Density-matrix bounds for HNB⁻ as the orbital space grows

The model geometry is linear, with these bond lengths in Å: B–N 1.29; N–H 1.00. H(M) is the Coulomb Hamiltonian of 10 electrons in the 5 highest filled orbitals of restricted Hartree–Fock/cc-pVDZ and the first M − 5 of their MP2 natural virtual orbitals, with 2 inner orbitals (2 a₁) kept full. This finite model is defined by its integrals in double precision, and its lower bounds say nothing about the continuum.

Orbitals (C2v labels; main atomic weights; outer means beyond the valence shells):
1 (a₁): σ(B–N, N–H); N 2s 62%, H 1s 15%
2 (a₁): σ(B–N, N–H); N 2p 62%, H 1s 23%
3 (b₁), 4 (b₂): π(B–N); N 2p 76%, B 2p 23%
5 (a₁): σ on B; B 2s 55%, B 2p 39%
6 (b₁), 7 (b₂): π*(B–N); B 2p 68%, N 2p 24%
8 (a₁): σ*(N–H); H 1s 54%, N 2s 20%
9 (a₁): σ*(B–N); B 2p 39%, B 2s 22%, N 2s 16%
10 (a₁): outer B sσ

E(M) is its lowest singlet eigenvalue, in millihartree (mEh) from the Hartree–Fock determinant Φ, at −79.6554 hartree. How tight are the lower bounds at M = 7, 8, 9 and 10, and does a bound for one space hold in the next?

Energy bounds are rounded outwards (lower ones down, upper ones up), and the tabulated MP2, CCSD and CCSD(T) energies towards E. The gaps and percentages that follow come from the printed numbers.

⟨H⟩ is linear in the one- and two-electron density matrices (the moments), so its minimum under conditions that every state obeys is a lower bound, here certified in interval arithmetic. The minimizing moments are called the optimum. With annihilators a, occupations n = a†a and their total N, ⟨B†B⟩ ≥ 0 for any linear combination B of monomials aa (D), a†a† (Q) or a†a (G). For aaa (T1) or a†aa (T2), the three-electron terms cancel in ⟨B†B + BB†⟩ ≥ 0. The moments are spin-invariant, and obey the sum rules ⟨X(N − 10)⟩ = ⟨XS_z⟩ = 0 for X = 1 or a†a.

The MP2 occupations of orbitals 6 to 10 are 0.043, 0.043, 0.021, 0.018, 0.010. Full CI gives the trial states Ψ, which are numerically exact.
M | determinants | totally symmetric singlet functions | distinct moments | E ≤
7 | C(7,5)² = 441 | 60 | 209 | −55.069
8 | C(8,5)² = 3,136 | 328 | 352 | −81.622
9 | C(9,5)² = 15,876 | 1,436 | 570 | −114.765
10 | C(10,5)² = 63,504 | 5,180 | 890 | −123.313

Lower bounds, each with its gap over the correlation energy −E(M) and its seconds:
M | DQ | DQG | DQG+T1 | DQG+T1+T2
7 | −180.1 (227%, 0.05) | −57.31 (4.1%, 0.1) | −56.410 (2.4%, 0.2) | −55.363 (0.53%, 0.9)
8 | −423 (418%, 0.09) | −89.48 (9.6%, 0.2) | −86.24 (5.7%, 0.4) | −82.023 (0.49%, 2.0)
9 | −938 (717%, 0.3) | −133.06 (16%, 0.4) | −122.57 (6.8%, 0.9) | −115.362 (0.52%, 6.5)
10 | −1785 (1348%, 0.7) | −150.5 (22%, 0.9) | −134.86 (9.4%, 2.4) | −124.063 (0.61%, 15)

At M = 7 (moments are uncertified), the DQG optimum violates T1, for example on orbitals 3, 4 [π(B–N)] and 6, 7 [π*(B–N)]. Take B₁ = a₆↑a₄↓a₄↑, B₂ = a₇↓a₄↑a₃↑ and B₃ = a₆↑a₃↓a₃↑ (braces are anticommutators).
rounded mean of | Ψ | DQG
{B₁†, B₁} = n₄↑n₄↓n₆↑ + (1−n₄↑)(1−n₄↓)(1−n₆↑) = 1 − n₄↑ − n₄↓ − n₆↑ + n₄↑n₄↓ + n₄↑n₆↑ + n₄↓n₆↑ | 0.0214 | 0.0231
{B₂†, B₂} = n₃↑n₄↑n₇↓ + (1−n₃↑)(1−n₄↑)(1−n₇↓) | 0.0081 | 0.0054
{B₃†, B₃} = n₃↑n₃↓n₆↑ + (1−n₃↑)(1−n₃↓)(1−n₆↑) | 0.0024 | 0.0012
{B₁†, B₂} = −[n₄↑ + (1−n₄↑)]a†₄↓a†₆↑a₇↓a₃↑ = −a†₄↓a†₆↑a₇↓a₃↑ | 0.0107 | 0.0115
{B₁†, B₃} = [n₆↑ + (1−n₆↑)]a†₄↑a†₄↓a₃↓a₃↑ = a†₄↑a†₄↓a₃↓a₃↑ | 0.0020 | 0.0015
{B₂†, B₃} = [n₃↑ + (1−n₃↑)]a†₄↑a†₇↓a₆↑a₃↓ = a†₄↑a†₇↓a₆↑a₃↓ | 0.0010 | 0.0020
For B = B₁ − 2B₂ + B₃, the last column gives ⟨B†B + BB†⟩ = 0.0231 + 4×0.0054 + 0.0012 − 4×0.0115 + 2×0.0015 − 4×0.0020 = −0.0051, against 0.0134 in Ψ. Alone, this 3×3 block gives E ≥ −57.27, closing 1.8% of the gap.

At M = 7, the DQG optimum violates T2, for example on orbitals 3, 4 [π(B–N)] and 6, 7 [π*(B–N)]. Take B₁ = a†₄↓a₇↑a₃↑ and B₂ = a†₇↓a₇↑a₆↑.
rounded mean of | Ψ | DQG
{B₁†, B₁} = n₃↑(1−n₄↓)n₇↑ + (1−n₃↑)n₄↓(1−n₇↑) = n₄↓ − n₃↑n₄↓ + n₃↑n₇↑ − n₄↓n₇↑ | 0.0193 | 0.0226
{B₂†, B₂} = n₆↑n₇↑(1−n₇↓) + (1−n₆↑)(1−n₇↑)n₇↓ | 0.0061 | 0.0046
{B₁†, B₂} = [n₇↑ + (1−n₇↑)]a†₃↑a†₇↓a₆↑a₄↓ = a†₃↑a†₇↓a₆↑a₄↓ | −0.0107 | −0.0115
In the last column the cross term's size exceeds the Cauchy–Schwarz limit √(0.0226×0.0046) = 0.0102. For B = B₁ + 2B₂, ⟨B†B + BB†⟩ = 0.0226 + 4×0.0046 − 4×0.0115 = −0.0050, against 0.0009 in Ψ. Alone, this 2×2 block gives E ≥ −57.20, closing 4.9% of the gap.

At M = 8, the DQG optimum violates T1, for example on orbitals 3, 4 [π(B–N)], 5 [σ on B] and 6, 7 [π*(B–N)]. Take B₁ = a₅↓a₄↑a₃↑ and B₂ = a₇↑a₆↑a₅↓.
rounded mean of | Ψ | DQG
{B₁†, B₁} = n₃↑n₄↑n₅↓ + (1−n₃↑)(1−n₄↑)(1−n₅↓) = 1 − n₃↑ − n₄↑ − n₅↓ + n₃↑n₄↑ + n₃↑n₅↓ + n₄↑n₅↓ | 0.9594 | 0.9581
{B₂†, B₂} = n₅↓n₆↑n₇↑ + (1−n₅↓)(1−n₆↑)(1−n₇↑) | 0.0036 | 0.0005
{B₁†, B₂} = [n₅↓ + (1−n₅↓)]a†₃↑a†₄↑a₇↑a₆↑ = a†₃↑a†₄↑a₇↑a₆↑ | −0.0499 | −0.0517
In the last column the cross term's size exceeds the Cauchy–Schwarz limit √(0.9581×0.0005) = 0.0219. For B = B₁ + 12B₂, ⟨B†B + BB†⟩ = 0.9581 + 144×0.0005 − 24×0.0517 = −0.2107, against 0.2802 in Ψ. Alone, this 2×2 block gives E ≥ −89.37, closing 1.4% of the gap.

At M = 8, the DQG optimum violates T2, for example on orbitals 3, 4 [π(B–N)], 5 [σ on B] and 6, 7 [π*(B–N)]. Take B₁ = a†₆↓a₅↑a₄↑ and B₂ = a†₃↓a₇↑a₅↑.
rounded mean of | Ψ | DQG
{B₁†, B₁} = n₄↑n₅↑(1−n₆↓) + (1−n₄↑)(1−n₅↑)n₆↓ = n₆↓ + n₄↑n₅↑ − n₄↑n₆↓ − n₅↑n₆↓ | 0.9615 | 0.9613
{B₂†, B₂} = (1−n₃↓)n₅↑n₇↑ + n₃↓(1−n₅↑)(1−n₇↑) | 0.0077 | 0.0048
{B₁†, B₂} = [n₅↑ + (1−n₅↑)]a†₃↓a†₄↑a₇↑a₆↓ = a†₃↓a†₄↑a₇↑a₆↓ | −0.0686 | −0.0787
In the last column the cross term's size exceeds the Cauchy–Schwarz limit √(0.9613×0.0048) = 0.0679. For B = B₁ + 10B₂, ⟨B†B + BB†⟩ = 0.9613 + 100×0.0048 − 20×0.0787 = −0.1327, against 0.3595 in Ψ. Alone, this 2×2 block gives E ≥ −89.46, closing 0.3% of the gap.

The best bounds enclose the fall in E at each step. The last two columns name the first trial state that lies below the smaller space's lower bound.
step | at least | at most | undercuts DQG | undercuts DQ
7 → 8 | −55.363 − (−81.622) = 26.259 | −55.069 − (−82.023) = 26.954 | M = 8 | none here
8 → 9 | −82.023 − (−114.765) = 32.742 | −81.622 − (−115.362) = 33.74 | M = 9 | none here
9 → 10 | −115.362 − (−123.313) = 7.951 | −114.765 − (−124.063) = 9.298 | none here | none here
So a bound does not carry over: the best one for M = 7, 8 or 9 is provably false in the next space.

Floating-point approximations, and the side of E(M) on which the bounds put them:
M | MP2 | CCSD | CCSD(T)
7 | −46.1 above | −53.96 above | −54.77 above
8 | −69.3 above | −80.28 above | −81.18 above
9 | −107.1 above | −112.78 above | −114.09 above
10 | −115.0 above | −121.1 above | −122.63 above
With all 26 virtual orbitals, MP2 gives −248.8.